An organic radical with 10 nuclei, in a field

An electron spin 1/2 has H = 90 Sᶻ + Σ A S·I (model values, MHz) with 1 × ¹³C (I = 1/2, A = 50), 2 × ²H (I = 1, A = 20), 4 × ¹H (I = 1/2, A = 8) and 3 × ¹H (I = 1/2, A = 6). Bound the lowest energy E at M = Sᶻ + Σ Iᶻ = −9/2, −1/2 and 7/2.

Bounds are rounded outwards (lower ones down, upper ones up), and the pieces' minima and the coefficients in Hψ/ψ are rounded down. Gains and percentages come from the printed bounds.

A star of bonds has no sign problem, so by Perron–Frobenius each group's total spin K is maximal in the lowest state, K = (1/2, 2, 2, 3/2). Give each a piece A S·K + βSᶻ − μm, with m = Sᶻ + Kᶻ. These sum to H − μM if Σβ = 90 + 3μ, and then E ≥ μM + the sum of their minima. Their lower Breit–Rabi levels are −A/4 − μm − ½√(A²(K+½)² + 2Aβm + β²), or AK/2 ± β/2 − μm in the stretched states m = ±(K+½). With μ = 0, β = (59, 18, 7, 6) gives E ≥ −51.169 − 36.241 − 14.420 − 9.438 = −111.268 at every M.

Barta's bound is E ≥ min Hψ/ψ for any ψ > 0, with the off-diagonal elements made negative. View a group as 2K qubits with n up, and take ψ = Π zⁿ. To the diagonal energy, flip-flops add −Σ|A|z(2K − n)/2 with the electron up, and −Σ|A|n/(2z) with it down.

M = −9/2. The basis state Sᶻ = −1/2, Kᶻ = (1/2, −1, −2, −3/2) gives E ≤ −(90 + 50×1/2 − 20×1 − 8×2 − 6×3/2)/2 = −35. With μ = −13 the minima are:
  A = 50, β = 6.7, at m = 0: −12.5 − ½√(50² + 6.7²) ≥ −37.724
  A = 20, β = 35.5, at m = −3/2: −5 − 19.5 − ½√(50² − 2130 + 35.5²) ≥ −44.689
  A = 8, β = 10.1, at m = −3/2: −2 − 19.5 − ½√(20² − 242.4 + 10.1²) ≥ −29.557
  A = 6, β = −1.3, at m = −2 (stretched): 4.5 + 0.65 − 26 ≥ −20.850
So E ≥ −37.724 − 44.689 − 29.557 − 20.850 + 58.5 = −74.32. With z = (1.5, 0.7, 0.2, 0.14), Hψ/ψ is at least:
  electron up, Σn = 1: −69.96 + 62.5n₁ + 17n₂ + 4.8n₃ + 3.42n₄, least at (0, 0, 0, 1): −66.54
  electron down, Σn = 2: 0 − 41.667n₁ − 24.286n₂ − 24n₃ − 24.429n₄, least at (1, 0, 0, 1): −66.096
So E ≥ −66.54 by Barta. Diagonalizing 13 states certifies [−55.0501, −55.0500], with ⟨Kᶻ⟩ ≈ (0.16, −1.05, −1.91, −1.46).

M = −1/2. The basis state Sᶻ = −1/2, Kᶻ = (1/2, 2, −1, −3/2) gives E ≤ −(90 + 50×1/2 + 20×2 − 8×1 − 6×3/2)/2 = −69. With μ = −3.5 the minima are:
  A = 50, β = 30, at m = 0: −12.5 − ½√(50² + 30²) ≥ −41.655
  A = 20, β = 19.5, at m = 1/2: −5 + 1.75 − ½√(50² + 390 + 19.5²) ≥ −31.844
  A = 8, β = 18, at m = −3/2: −2 − 5.25 − ½√(20² − 432 + 18²) ≥ −15.795
  A = 6, β = 12, at m = −1: −1.5 − 3.5 − ½√(12² − 144 + 12²) ≥ −11.000
So E ≥ −41.655 − 31.844 − 15.795 − 11.000 + 1.75 = −98.544. With z = (1.78, 1.78, 1.26, 1), Hψ/ψ is at least:
  electron up, Σn = 5: −144.86 + 69.5n₁ + 27.8n₂ + 9.04n₃ + 6n₄, least at (0, 0, 2, 3): −108.78
  electron down, Σn = 6: 0 − 39.045n₁ − 15.618n₂ − 7.175n₃ − 6n₄, least at (1, 4, 1, 0): −108.692
So E ≥ −108.78 by Barta. Diagonalizing 62 states certifies [−79.11, −79.10], with ⟨Kᶻ⟩ ≈ (0.41, 1.59, −0.86, −1.24).

M = 7/2. The basis state Sᶻ = −1/2, Kᶻ = (1/2, 2, 2, −1/2) gives E ≤ −(90 + 50×1/2 + 20×2 + 8×2 − 6×1/2)/2 = −84. With μ = −2 the minima are:
  A = 50, β = 48, at m = 0: −12.5 − ½√(50² + 48²) ≥ −47.156
  A = 20, β = 11, at m = 1/2: −5 + 1 − ½√(50² + 220 + 11²) ≥ −30.651
  A = 8, β = 14, at m = 1/2: −2 + 1 − ½√(20² + 112 + 14²) ≥ −14.305
  A = 6, β = 11, at m = 0: −1.5 − ½√(12² + 11²) ≥ −9.640
So E ≥ −47.156 − 30.651 − 14.305 − 9.640 − 7 = −108.752. With z = (2.71, 4.09, 11.7, 16), Hψ/ψ is at least:
  electron up, Σn = 9: −562.55 + 92.75n₁ + 50.9n₂ + 50.8n₃ + 51n₄, least at (0, 4, 4, 1): −104.75
  electron down, Σn = 10: 0 − 34.226n₁ − 12.445n₂ − 4.342n₃ − 3.188n₄, least at (1, 4, 4, 1): −104.562
So E ≥ −104.75 by Barta. Diagonalizing 25 states certifies [−91.681, −91.680], with ⟨Kᶻ⟩ ≈ (0.46, 1.90, 1.58, 0.01).

Each bound's distance from the upper end of E's enclosure, relative to that end's gain below the basis state. The last two bounds optimize a log ψ that is quadratic in the n's:
M | gain | pieces | Barta | quadratic, lower | quadratic, upper
−9/2 | 20.05 | 96.1% | 57% | −55.0501 (<0.01%) | −55.0500 (<0.01%)
−1/2 | 10.1 | 193% | 294% | −80.55 (14%) | −78.98 (1.2%)
7/2 | 7.68 | 222% | 170% | −92.39 (9.2%) | −91.654 (0.34%)